Bose–Bose mixture on the chain of linked triangles at filling 1/2 + 1/2

Each site of the infinite chain of linked triangles (each triangle has a base AA and a tip B, and a link joins each base to the next) holds any number of bosons a and b, with n = n_a + n_b. An A site (2/3 of all) has 1 tip bond, 1 base bond and 1 link bond, and a B site has 2 tip bonds.
H = −Σ_tip K_ij − 2 Σ_base K_ij − ¼ Σ_link K_ij + Σ u_i, with K_ij = a_i†a_j + b_i†b_j + h.c. and u = (5/2)n_a(n_a − 1) + (5/2)n_b(n_b − 1) + (5/2)n_a n_b.
Bound e, the lowest energy per site at mean density ⟨n_a⟩ = 1/2 and ⟨n_b⟩ = 1/2.

Bounds and percentage ranges are rounded outwards (lower ends down, upper ends up). Gaps and other percentages come from the printed numbers.

Anderson's bound writes H as a sum of overlapping cluster Hamiltonians h, each at least its lowest level. Single bonds need no chemical potential here. Each h conserves N = Σ n, so small N can be diagonalized (levels at or near the minimum are rounded down, to certified floors). For the tail of large N, h is bounded by a sum of one-site floors, since ±K_ij ≤ n_i + n_j, and minimizing over the composition gives u ≥ (15/8)n² − (5/2)n.
A tip bond, from A to B, has h = −K₁₂ + (4/13)u₁ + ½u₂. On |0, ab⟩, |b, a⟩, |a, b⟩, |ab, 0⟩ it is [5/4, −1, −1, 0; −1, 0, 0, −1; −1, 0, 0, −1; 0, −1, −1, 10/13]. For N = 0…4 the lowest levels, with their (N_a, N_b), are 0, −1 (1, 0), −1.5665 (1, 1), −1.329 (2, 1), −0.615 (2, 2). For whole n the floor is (15/26)n² − (23/13)n ≥ 2n − 159/26 on A and 0.9375n² − 2.25n ≥ 2n − 4.75 on B, so h ≥ 2N − 565/52, which is at least −0.8654 from N = 5 on.
A base bond has h = −2K₁₂ + (8/13)(u₁ + u₂). On |a, b⟩, |ab, 0⟩ (symmetrized) it is [0, −4; −4, 20/13]. For N = 0…4 the lowest levels, with their (N_a, N_b), are 0, −2 (1, 0), −3.3041 (1, 1), −3.287 (2, 1), −2.506 (2, 2). For whole n the floor is (15/13)n² − (46/13)n ≥ 2n − 84/13 on each end, so h ≥ 2N − 168/13, which is at least −2.9231 from N = 5 on.
A link bond has 1/8 times the h of a base bond.
So e ≥ 2/3 × (−1.5665) + 1/3 × (−3.3041) + 1/3 × (−0.4131) ≥ −2.284.

Trial states bound e from above. The best Gutzwiller product of one-site states that was found has probabilities P(0), P(1), … ≈ 0.222, 0.518, 0.228, 0.030, 0.002, <0.001, … with |⟨a⟩| = 0.69 and |⟨b⟩| = 0.69 on A, and 0.301, 0.551, 0.139, 0.009, <0.001, … with |⟨a⟩| = 0.60 and |⟨b⟩| = 0.60 on B. From its unrounded amplitudes, on-site energy 0.93 and hopping −2.536 give e ≤ −1.606. Products of clusters of 2 and 1 sites, holding all the base bonds, give −1.687. Matrix-product states of bond dimension 2, 4 and 8 give −1.759, −1.845 and −1.873.

In the table, a cluster's bonds first have equal weights within a class, each with its share of its ends. Then each u, n_a, n_b and bond gets its own weight. The chemical potential is optimized for every entry. Sectors up to the listed N (lower for a row's smaller clusters) are certified one by one, on symmetric states, which hold the lowest level by Perron–Frobenius. A star is all the bonds at one site. A star's rim is the bonds among its tips. An asterisk means that the tail's floor is reached, so a higher N could do better. Gaps from the reweighted bounds to −1.873 are relative to T = 2.60, the size of the hopping energy in the matrix-product state.
clusters | sites | N ≤ | states in the largest sector | e ≥ (equal) | e ≥ (reweighted) | gap | seconds
bonds | 2, 2, 2 | 18 | 100 | −2.284 | −2.277 | 16% | 3
pairs of adjacent bonds of one class + base bonds + link bonds | 3, 2, 2 | 8 | 117 | −2.126 | −2.125 | 9.7% | 0.9
triangles + link bonds | 3, 2 | 8 | 117 | −2.020 | −2.017 | 5.5% | 0.7
stars | 4, 3 | 16 | 27225 | −1.982 | −1.945* | 2.8% | 69
stars with their rims | 4, 3 | 16 | 27225 | −1.970 | −1.938* | 2.5% | 77

For the stars with their rims, leaving the weights of n, of u or of the bonds unoptimized gives −1.946, −1.966 or −1.963. With all weights free, also making equivalent sites agree on every P(n) up to n = 4 gives −1.933. Thus −1.933 ≤ e ≤ −1.873, and the Gutzwiller bound is too high by 10% to 13% of T.

With the hopping scaled by s, using reweighted triangles + link bonds:
s | e ≥ | Gutzwiller e ≤
1/4 | −0.219 | −0.035
1/2 | −0.733 | −0.437
3/4 | −1.354 | −0.991
5/4 | −2.703 | −2.253
3/2 | −3.402 | −2.921
2 | −4.821 | −4.292
As e is concave in s, the true hopping energy at s = 1 is at least (−4.821 + 1.873)/1 = −2.948 and at most (−1.873 + 0.733)/0.5 = −2.28.